Temple and Lehmann bounds for the Cornell potential for bottomonium in the p wave

In the continuum in three dimensions, H = −0.2∇² + V(r), in GeV and GeV⁻¹, for two quarks of mass 5, with V(r) = −0.4/r + 0.2r. Bound the lowest level E with ℓ = 1, using N-term polynomials in r times r² e^(−1.25r) or in r² times r² e^(−0.3r²) as reduced radial functions. Errors are relative to the kinetic energy.

Bounds are rounded outwards (lower ones down, upper ones up), and Temple's parameter ρ is rounded down. Errors and the gap come from the printed numbers.

Temple's bound, E ≥ ⟨H⟩ − σ²/(ρ − ⟨H⟩) with σ² = ⟨H²⟩ − ⟨H⟩², follows from (H − E)(H − ρ) ≥ 0. It needs a ρ above ⟨H⟩ and no higher than the rest of this sector's spectrum. Interval arithmetic shows V + 0.4/r² ≥ 1.1849 + 0.014644152/sinh²(0.27r) − 1.27097505 sech²(0.27r). That Pöschl–Teller potential, a constant plus 0.2[α²s(s − 1)/sinh²(αr) − α²b(b + 1) sech²(αr)] with α = 0.27, s = 1.62 and b = 8.85, adds 0.2[−α²(b − s − 2n)²] to that constant for n nodes. It therefore has its second level at 1.1849 + 0.2[−(0.27·5.23)²] ≈ 0.7861, so take ρ = 0.78. For reference, node counting gives 0.44763137 < E < 0.44763138, with a kinetic energy near 0.314. The tables give the N-term Ritz upper bound, that state's variance and Temple bound, and Lehmann's lower bound. Brackets give errors from the middle of the node count's interval.

For u = r² e^(−1.25r), Hu/u = 0.6/r − 0.3125 + 0.2r. ⟨1/r⟩ = 5/8 = 0.625 and ⟨r⟩ = 2, so ⟨H⟩ ≈ 0.462500. The square is 0.36/r² − 0.375/r + 0.33765625 − 0.125r + 0.04r², so ⟨H²⟩ ≈ 0.187500 − 0.234375 + 0.337656 − 0.250000 + 0.192000 ≈ 0.232781 and σ² ≈ 0.018875. Temple subtracts 0.018875/0.31750 ≈ 0.05945.
With u normalized and ru added, the matrices of 1, H and H² are S ≈ [[1, 2], [2, 4.8]], H ≈ [[0.4625, 0.935], [0.935, 2.588]] and G ≈ [[0.232781, 0.440412], [0.440412, 1.5494]]. From the unrounded entries, Ritz's equation is λ² − 1.33500λ + 0.403406 ≈ 0. Lehmann's bound, the best Temple bound in the span, is the root below ρ of det(G − ρH − λ(H − ρS)), here λ² − 2.72070λ + 0.992090 ≈ 0.
N | Ritz | its σ² | its Temple bound | Lehmann
1 | 0.463 (4.9%) | 0.0189 | 0.403 (14%) | 0.403 (14%)
2 | 0.4622 (4.6%) | 0.0212 | 0.395 (17%) | 0.433 (4.7%)
3 | 0.4502 (0.82%) | 0.00253 | 0.4425 (1.6%) | 0.4462 (0.46%)
4 | 0.44789 (0.082%) | 0.00105 | 0.4447 (0.93%) | 0.4465 (0.36%)
6 | 0.447683 (0.016%) | 0.000116 | 0.44733 (0.096%) | 0.44750 (0.042%)
8 | 0.4476346 (0.0010%) | 0.0000234 | 0.447564 (0.021%) | 0.447606 (0.0081%)
At N = 8 (80 ms), the Ritz state's innermost 1% of probability carries 75% of σ², and its outermost 1% carries 7%. The node count's ρ = 0.803 would take Lehmann's bound to 0.4476301 (0.00041%).

For u = r² e^(−0.3r²), Hu/u = −0.4/r + 0.6 + 0.2r − 0.072r². ⟨1/r⟩ = 4√15/(15√π) ≈ 0.582692, ⟨r⟩ = 8√15/(9√π) ≈ 1.94231 and ⟨r²⟩ = 25/6 ≈ 4.16667, so ⟨H⟩ ≈ 0.455385. The square is 0.16/r² − 0.48/r + 0.2 + 0.2976r − 0.0464r² − 0.0288r³ + 0.005184r⁴, so ⟨H²⟩ ≈ 0.0640000 − 0.2796924 + 0.2000000 + 0.5780310 − 0.1933333 − 0.2796924 + 0.1260000 ≈ 0.215313 and σ² ≈ 0.007938. Temple subtracts 0.007938/0.3246 ≈ 0.02445.
Adding r²u gives S ≈ [[1, 4.16667], [4.16667, 24.3056]], H ≈ [[0.455385, 1.91538], [1.91538, 13.8558]] and G ≈ [[0.215313, 0.912402], [0.912402, 8.83964]]. From the unrounded entries, Ritz's equation is λ² − 1.29062λ + 0.380305 ≈ 0. Lehmann's is λ² − 1.60091λ + 0.504517 ≈ 0.
N | Ritz | its σ² | its Temple bound | Lehmann
1 | 0.4554 (2.5%) | 0.00794 | 0.430 (5.6%) | 0.430 (5.6%)
2 | 0.4553 (2.4%) | 0.00800 | 0.430 (5.6%) | 0.431 (5.3%)
3 | 0.4497 (0.66%) | 0.00414 | 0.437 (3.4%) | 0.4411 (2.1%)
4 | 0.44905 (0.45%) | 0.003493 | 0.4384 (2.9%) | 0.4411 (2.1%)
6 | 0.44818 (0.17%) | 0.00214 | 0.4417 (1.9%) | 0.4433 (1.4%)
8 | 0.44791 (0.089%) | 0.00149 | 0.4434 (1.3%) | 0.4443 (1.1%)
At N = 8 (0.1 s), the Ritz state's innermost 1% of probability carries 71% of σ², and its outermost 1% carries 4%.

With ρ = 0.78, the tables give at best 0.447606 ≤ E ≤ 0.4476346, a gap of 0.0091%.